Two electrons in an elliptic quantum dot

Two electrons in a trap with frequencies 1 and 1.5 have the relative Hamiltonian H = p² + ¼[x² + 2.25y²] + λ/r on ℝ², in oscillator units, with λ = 20. E₁ ≤ E₂ ≤ … are its singlet levels that are even in x and even in y.

Bounds, including ρ, are rounded outwards (lower ones down, upper ones up). Gaps come from the printed numbers.

At λ = 0, the levels (i + ½) + 1.5(j + ½), with i even and j even, begin with 1.25 at (0, 0), 3.25 at (2, 0), 4.25 at (0, 2), 5.25 at (4, 0), 6.25 at (2, 2), 7.25 at (0, 4), 7.25 at (6, 0), 8.25 at (4, 2), 9.25 at (2, 4), 9.25 at (8, 0), 10.25 at (0, 6), 10.25 at (6, 2), 11.25 at (4, 4), 11.25 at (10, 0) and 12.25 at (2, 6). The tangent 20/r ≥ 30/3.43 − 10r²/3.43³ takes 0.99124 off each squared trap frequency, leaving modes 0.0936 and 1.1219. So E₁ ≥ 9.354 from 8.7464 + 0.5 × 0.0936 + 0.5 × 1.1219 and E₂ ≥ 9.541 from 8.7464 + 2.5 × 0.0936 + 0.5 × 1.1219.

Trial functions are rᵏ cos lθ exp(−0.3r²), with θ the angle from the x axis and |l| ≤ k ≤ D, where the two lowest powers of l = 0 enter only as 1 + λr to keep ⟨H²⟩ finite. H sends rᵏ to (l² − k²)rᵏ⁻² + λrᵏ⁻¹ + (1.2k + 1.2)rᵏ + (0.2025 − 0.3125 cos²θ)rᵏ⁺², and between l = 0, 2 and 4, cos²θ has diagonal 1/2, 1/2, 1/2 and couplings √(1/8) and 1/4.

Levels rise with λ, and if Eₙ₊₁ ≥ ρ, a state with mean η < ρ and variance σ² proves Eₙ ≥ η − σ²/(ρ − η). So start from E₁₅ ≥ 12.25, and raise λ while the Ritz value of E₁₄ (D = 28) stays under that.
λ | Ritz values just below η | η − σ²/(ρ − η) | from here on
2 | 10.22, 10.93, 11.33, 11.89 | 12.1531 − (1.3×10⁻¹²)/(12.25 − 12.1531) | E₁₄ ≥ 12.153
2.5 | 10.14, 10.44, 11.10, 11.57 | 12.04603 − (3.50×10⁻¹³)/(12.153 − 12.04603) | E₁₃ ≥ 12.046
3.5 | 9.76, 10.49, 10.86, 11.45 | 12.0061 − (4.1×10⁻¹⁴)/(12.046 − 12.0061) | E₁₂ ≥ 12.006
4.5 | 9.59, 10.19, 10.83, 11.26 | 11.7991 − (5.0×10⁻¹⁴)/(12.006 − 11.7991) | E₁₁ ≥ 11.799
5.5 | 9.56, 9.95, 10.61, 11.17 | 11.6327 − (1.2×10⁻¹³)/(11.799 − 11.6327) | E₁₀ ≥ 11.632
6.5 | 9.15, 9.96, 10.30, 11.00 | 11.50804 − (2.14×10⁻¹⁴)/(11.632 − 11.50804) | E₉ ≥ 11.508
7.5 | 8.80, 9.54, 10.35, 10.64 | 11.3798 − (7.8×10⁻¹⁵)/(11.508 − 11.3798) | E₈ ≥ 11.379
9.5 | 8.86, 9.53, 10.30, 11.10 | 11.3108 − (3.9×10⁻¹⁶)/(11.379 − 11.3108) | E₇ ≥ 11.31
9.5 | 8.13, 8.86, 9.53, 10.30 | 11.1044 − (4.0×10⁻¹⁵)/(11.31 − 11.1044) | E₆ ≥ 11.104
11.5 | 7.48, 8.92, 9.59, 10.22 | 11.0026 − (1.3×10⁻¹⁵)/(11.104 − 11.0026) | E₅ ≥ 11.002
13.5 | 8.17, 9.66, 10.29 | 10.8972 − (1.6×10⁻¹⁶)/(11.002 − 10.8972) | E₄ ≥ 10.897
15 | 8.66, 10.18 | 10.7992 − (4.7×10⁻¹⁷)/(10.897 − 10.7992) | E₃ ≥ 10.799
16.5 | 9.14 | 10.6765 − (5.3×10⁻¹⁷)/(10.799 − 10.6765) | E₂ ≥ 10.676

At λ = 20, take ρ = 10.676. The same inequality, Temple's, now bounds E₁ from the unrounded η and σ². E₁'s gap is relative to its Coulomb shift 8.94.
D | functions | E₁ | σ² for E₁ | gap | time
4 | 8 | [1.95, 10.47] | 1.8 | 95% | 8 ms
6 | 15 | [9.75, 10.22] | 0.21 | 5.3% | 10 ms
8 | 24 | [10.167, 10.196] | 0.013 | 0.32% | 20 ms
12 | 48 | [10.193825, 10.193864] | 1.8×10⁻⁵ | 0.00044% | 30 ms
16 | 80 | [10.193861932, 10.193861965] | 1.5×10⁻⁸ | 3.7×10⁻⁷% | 60 ms
Neither 3.25 nor 9.541 could have served as Temple's ρ for E₁. E₁'s trial state has weights 0.4649, 0.4542, 0.0743, 0.0062, 0.0003 in l = 0, 2, 4, 6, 8, and under 0.0001 in each other l.